An off-centre donor in a parabolic dot

The confinement has ω_x = 1, ω_y = 1 and ω_z = 0.25. In effective atomic units and without spin, H = ½p² + ½(x − 2)² + ½y² + 0.03125z² − 1/r. Enclose E, the lowest level with odd parity under y → −y and even parity under z → −z, in the 3D continuum.

Bounds, including intermediate ones, are rounded outwards (lower ones down, upper ones up). Gaps and percentages come from the printed numbers.

Expanded, H = H₀ − 1/r with H₀ = ½p² + ½ρ² + 0.03125z² − 2x + 2, where ρ² = x² + y². Its normal modes have Ω = 1 along x; Ω = 1 along y, with one quantum of 1 for the odd parity; Ω = 0.25 along z. So its spectrum in the sector starts at E₀ = 2.125.

Dropping the harmonic terms leaves the Coulomb level n = 2, so E ≥ −1/8. Giving 0.155p² to the attraction puts its level n = 2 at −0.125/0.31. Then H₀ − 0.155p² starts at 2.125·√0.69 ≥ 1.7651. Together, E ≥ 1.3618. From above, the trial function r e^(−λr) with nℓ, abs(m) = 2p, 1 has ⟨H⟩ = 0.5λ² − 0.5λ + 2 + (195/64)/λ², and λ = 1.7 gives E ≤ 3.6493.

To prove E ≥ ε, show that H − ε has no negative eigenvalue. For a share t of the kinetic energy, write H − ε = [t(p² + λ²)/2 − 1/r] + W. The bracket is diagonal in the Sturmians, which are Coulomb functions with the common exponent λ and ⟨1/r⟩ = 1. Its entries are tλn − 1, with n = radial nodes + ℓ + 1, so only the first few are negative. If W ≥ 0, then W ≥ WP(PWP)⁻¹PW for any projector P (Aronszajn), and with P on a few Sturmians that leaves a finite matrix. For one function φ, with w = ⟨s, Wφ⟩ on each Sturmian s, the determinant changes sign, so that one negative eigenvalue is lifted, if ⟨φ, Wφ⟩ + Σw²/(tλn − 1) < 0. Sturmians left out of a table have w = 0.

Take t = 0.165, λ = 2.2 and ε = 1.54. Then H₀ − 0.0825p² starts at 2.125·√0.835 ≥ 1.9417. That is at least ε + tλ²/2 = 1.9393, so W ≥ 0. For the single Sturmian φ with nℓ, abs(m) = 2p, 1,
  Wφ = [3.674/r − 1.96 + ½ρ² + 0.03125z² − 2x]φ.
The table has each operator's element between s and φ at λ = 1. By scaling, w is their sum with the weights −1.96/2.2 ≈ −0.89091, 0.5/2.2³ ≈ 0.046957, 0.03125/2.2³ ≈ 0.0029348 and −2/2.2² ≈ −0.41322, plus 3.674 for s = φ.
s (nℓ, abs(m)) | overlap | ρ² | z² | x | w | tλn − 1 | w²/(tλn − 1)
2p, 1 | 2 | 12 | 3 | 0 | 2.464 | −0.274 | −22.16
3p, 1 | −1 | −18 | −9/2 | 0 | 0.03248 | 0.089 | 0.012
3d, 2 | 0 | 0 | 0 | −3 | 1.240 | 0.089 | 17.28
4p, 1 | 0 | 18√10/5 | 9√10/10 | 0 | 0.5429 | 0.452 | 0.6521
4d, 2 | 0 | 0 | 0 | √6/2 | −0.5061 | 0.452 | 0.5667
4f, 1 | 0 | −8√15/5 | 8√15/5 | 0 | −0.2728 | 0.452 | 0.1646
5p, 1 | 0 | −6√5/5 | −3√5/10 | 0 | −0.1280 | 0.815 | 0.020
5f, 1 | 0 | 2√30/5 | −2√30/5 | 0 | 0.09645 | 0.815 | 0.011
The last column and ⟨φ, Wφ⟩ = 2.464 add up to −0.99 < 0. That lifts the bracket's only negative entry, so E ≥ 1.54.

Now P takes all Sturmians with n ≤ N. The upper bound is Rayleigh–Ritz's in the same shells, with its own λ, and both are checked in interval arithmetic.
N | functions | λ | t | lower | upper | gap/binding | seconds, given λ
2 | 1 | 2.1 | 0.18 | 1.52 | 3.7 | 5.2 | 0.02
3 | 3 | 2.2 | 0.138 | 1.638 | 2.57 | 2.2 | 0.02
4 | 7 | 2.2 | 0.127 | 1.675 | 2.11 | 1.0 | 0.02
6 | 22 | 2.2 | 0.12 | 1.7030 | 1.790 | 0.21 | 0.02
8 | 50 | 2.5 | 0.0989 | 1.7081 | 1.723 | 0.036 | 0.05
11 | 125 | 2.5 | 0.0986 | 1.70939 | 1.71036 | 0.0023 | 0.2
15 | 308 | 3 | 0.07439 | 1.709659 | 1.709683 | 5.8e-5 | 2
18 | 525 | 4 | 0.04576 | 1.7096639 | 1.7096709 | 1.7e-5 | 5
λ and t are only roughly tuned in each row, so a row can do worse than an earlier bound. The binding energy obeys 0.4153291 ≤ E₀ − E ≤ 0.4153361, and relative gaps use its lower end. The earlier lower bounds fall short of the best upper one by 442% (free atom), 84% (shared kinetic energy) and 41% (one-function projection).

Keeping only the lowest angular momenta, at N = 15 and the same λ, with t searched afresh:
max ℓ | its weight in ψ at N = 18 (uncertified) | lower | upper
1 | 0.2465 | 1.48 | 3.6
2 | 0.3722 | 1.622 | 2.47
3 | 0.2312 | 1.679 | 2.02
4 | 0.0985 | 1.700 | 1.83
5 | 0.0355 | 1.7068 | 1.753

The best Ritz function's moments (uncertified), with the first trial's in brackets, are ⟨1/r⟩ ≈ 0.436 (0.850), ⟨x²⟩ ≈ 3.95 (0.519), ⟨y²⟩ ≈ 1.44 (1.56), ⟨z²⟩ ≈ 1.47 (0.519) and ⟨x⟩ ≈ 1.85 (0).

Other levels, bounded the same way:
sector | level | lower | upper | level − E ≥ | ≤
even in y, even in z | 1 | 0.63902 | 0.63906 | −1.07066 | −1.07060
even in y, odd in z | 1 | 1.02271 | 1.02275 | −0.68697 | −0.68691
odd in y, odd in z | 1 | 2.04782 | 2.04794 | 0.33814 | 0.33828

Varying a factor on the confining frequencies:
factor | E₀ | binding at least | at most
0.3 | 0.6375 | 0.33745 | 0.33746
0.7 | 1.4875 | 0.39609 | 0.39610
1 | 2.125 | 0.41532 | 0.41534
1.4 | 2.975 | 0.43112 | 0.43124